Bottom of the lowest band, from local energies, in an oblique lattice with plane group p1

A particle in the infinite continuum has H = −∇² + V, where

V = −C₁ − C₂ + 0.6 C₃
C₁ = cos x
C₂ = cos y
C₃ = sin(x + y)

The coordinates are the phases bᵢ·r of the cell's reciprocal basis, so ∇² = ∂x² + 0.5∂x∂y + 1.5∂y², with energies in units of ħ²b₁²/2m. Reciprocal vectors G = (h, j) have integer entries, and |G|² = h² + 0.5hj + 1.5j². Bound the least energy E₀, which is measured from V's mean.

Bounds are rounded outwards (lower ones down, upper ones up). Percentages come from the printed numbers.

Term by term V ≥ −(1×1 + 1×1 + 0.6×1) = −2.6, and subdividing the cell proves V ≥ v = −2.28. To improve on E₀ ≥ −2.28, write H = (∇ + ∇S)†·(∇ + ∇S) + ε, with S real and periodic. Here ε = V + ∇²S − |∇S|² is the local energy of exp(−S). The first term is nonnegative and annihilates exp(−S), so min ε ≤ E₀ ≤ max ε (Barta).

Build S from C₁, C₂ and C₃. Each symmetrized wave C below has −∇²C = tC, so its coefficient in ∇Cᵢ·∇Cⱼ is that in CᵢCⱼ times (tᵢ + tⱼ − t)/2.

wave | t | size at most
C₁ | 1 | 1
C₂ | 1.5 | 1
C₃ | 3 | 1
C₄ = sin x | 1 | 1
C₅ = sin y | 1.5 | 1
C₆ = cos(x − y) | 2 | 1
C₇ = cos(x + y) | 3 | 1
C₈ = cos 2x | 4 | 1
C₉ = cos 2y | 6 | 1
C₁₀ = sin(2x + y) | 6.5 | 1
C₁₁ = sin(x + 2y) | 8 | 1
C₁₂ = cos(2x + 2y) | 12 | 1

C₁² = 1/2 + (1/2) C₈, so |∇C₁|² = 1/2 − (1/2) C₈
C₁C₂ = (1/2) C₆ + (1/2) C₇, so ∇C₁·∇C₂ = (1/8) C₆ − (1/8) C₇
C₁C₃ = (1/2) C₅ + (1/2) C₁₀, so ∇C₁·∇C₃ = (5/8) C₅ − (5/8) C₁₀
C₂² = 1/2 + (1/2) C₉, so |∇C₂|² = 3/4 − (3/4) C₉
C₂C₃ = (1/2) C₄ + (1/2) C₁₁, so ∇C₂·∇C₃ = (7/8) C₄ − (7/8) C₁₁
C₃² = 1/2 − (1/2) C₁₂, so |∇C₃|² = 3/2 + (3/2) C₁₂

For S = s₁C₁ + s₂C₂ + s₃C₃, ε has mean −0.5 s₁² − 0.75 s₂² − 1.5 s₃², and its terms include C₁ times −1 − s₁, C₂ times −1 − 1.5 s₂ and C₃ times 0.6 − 3 s₃.

The coefficients −1, −2/3 and 0.2 would make ∇²S cancel V. Tuned for a term-by-term estimate, S = −0.19 C₁ − 0.24 C₂ + 0.2 C₃ gives
ε = −0.12125 − 0.81 C₁ − 0.64 C₂ + 0.084 C₄ + 0.0475 C₅ − 0.0114 C₆ + 0.0114 C₇ + 0.01805 C₈ + 0.0432 C₉ − 0.0475 C₁₀ − 0.084 C₁₁ − 0.06 C₁₂.
The waves add up to at most 1.8571 in size, so E₀ ≥ −1.979.

Tuned for the true minimum, S = −0.45 C₁ − 0.33 C₂ + 0.16 C₃ gives
ε = −0.221325 − 0.55 C₁ − 0.505 C₂ + 0.12 C₃ + 0.0924 C₄ + 0.09 C₅ − 0.037125 C₆ + 0.037125 C₇ + 0.10125 C₈ + 0.081675 C₉ − 0.09 C₁₀ − 0.0924 C₁₁ − 0.0384 C₁₂.
At (0, 0), ε ≈ −1.132, and subdivision proves −1.144 ≤ ε ≤ 1.08 everywhere.

Since min ε is concave in S, it can be maximized numerically, and then proved by subdivision. The listed waves join S in order of their terms' sizes in the last ε above. The shortfall is measured from the upper end of −0.7391 ≤ E₀ ≤ −0.7390, which Ritz's method and a Schur complement give in 415 fully symmetric functions (the ground state is positive, so it has that symmetry).

waves in S | rounded coefficients of C₁, C₂, C₃ | E₀ ≥ | relative shortfall | time
C₁, C₂ and C₃ | −0.44, −0.33, 0.16 | −1.143 | 55% | 59 ms
+ C₄, C₈ | −0.56, −0.42, 0.13 | −1.043 | 41% | 46 ms
+ C₅, C₁₀, C₁₁ | −0.67, −0.45, 0.12 | −0.900 | 22% | 83 ms
+ C₆, C₇, C₉, C₁₂ | −0.63, −0.46, 0.17 | −0.851 | 15% | 0.1 s
+ 12 more from the previous row's ε | −0.69, −0.50, 0.16 | −0.798 | 8.0% | 0.2 s
+ 24 more from the previous row's ε | −0.71, −0.50, 0.19 | −0.770 | 4.2% | 0.7 s

Second-order perturbation theory gives −1²×(1/2)/1 − 1²×(1/2)/1.5 − 0.6²×(1/2)/3 ≈ −0.8933, which is provably too low, by about 21% of |E₀|.

Scale V by λ, and compare the first row's bound and relative shortfall with those of the Schur complement on the 9 functions of least t, which lowers λV among the rest to a floor proved afresh for each λ. Barta's bounds use the unrounded coefficients.

λ | E₀ at most | floor of λV | rounded coefficients in S | Barta | Schur
0.25 | −0.055006 | −0.569 | −0.18, −0.13, 0.051 | −0.1414 (157%) | −0.055033 (0.049%)
1 | −0.7390 | −2.28 | −0.44, −0.33, 0.16 | −1.143 (55%) | −0.755 (2.2%)
4 | −5.66 | −9.1 | −0.88, −0.75, 0.40 | −6.50 (15%) | −7.00 (24%)
16 | −29.2 | −36.4 | −1.8, −1.6, 0.89 | −30.8 (5.5%) | −38.8 (33%)

Barta's bound is the higher only at λ = 4 and 16.